Quantum Max Cut on a graph with 5 vertices and 6 edges, with weights

On 5 qubits, hᵢⱼ = (1 − SWAPᵢⱼ)/2 projects on a singlet. Bound the top eigenvalue λ of Σ w hᵢⱼ over the 6 edges:
w = 2 on 1–2, 3–5
w = 1 on 2–3, 2–5, 3–4, 4–5

Bounds are rounded outwards (lower ones down, upper ones up). Percentages come from the printed bounds.

Any state's score bounds λ from below. A maximum cut, {1,4,5} | {2,3}, misses 2–3, 4–5, and scores 6/2 as a product state. Singlets on the matching 1–2, 3–5 leave 1/4 on the other edges, and score 4 + 4/4 = 5.

From above, a star of d edges has Σh ≤ (d+1)/2, so the positive parts of 2⟨h⟩ − 1 form a fractional matching. Its dual, yᵢ + yⱼ ≥ w with y = 2 on {2} and 1 on {3,5} (0 elsewhere), gives λ ≤ (8 + 4)/2 = 6.

Squares of Hermitian operators are nonnegative, and expand by h² = h and {hᵢⱼ, hᵢₖ} = (hᵢⱼ + hᵢₖ − hⱼₖ)/2.
  (3 − 2(h₂₃ + h₂₅ + h₃₅))² = 9 − 6(h₂₃ + h₂₅ + h₃₅), weight 1
  (3 − 2(h₃₄ + h₃₅ + h₄₅))² = 9 − 6(h₃₄ + h₃₅ + h₄₅), weight 1
The weighted sum is ≥ 0, with constant 9 + 9 = 18. Each coefficient of −h should reach 6w:
  1–2: 0, short by 12
  2–3, 2–5: 6
  3–4, 4–5: 6
  3–5: 2×6 = 12
Since h ≤ 1, λ ≤ (18 + 12)/6 = 5.

The matching state attains this, so λ = 5 exactly, and the stars are 20% off. At level k of a hierarchy, a semidefinite program finds the best sum of squares of degree-k polynomials in Paulis or swaps:
  Pauli level 1 (7 moments): λ ≤ 5.7501, 15% off
  swap level 1 (16 moments): λ ≤ 5.00001, <0.001% off

Total spin 5/2 scores 0. For each lower total spin S, the top eigenvalue, and its bound from swap level 1 with ⟨hS²⟩ = S(S+1)⟨h⟩ imposed:
  S = 3/2, irrep [4,1], dimension 5 − 1 = 4: 3; bound 3.001
  S = 1/2, irrep [3,2], dimension 10 − 5 = 5: 5; bound 5.001
Only S = 1/2 has a bound reaching λ.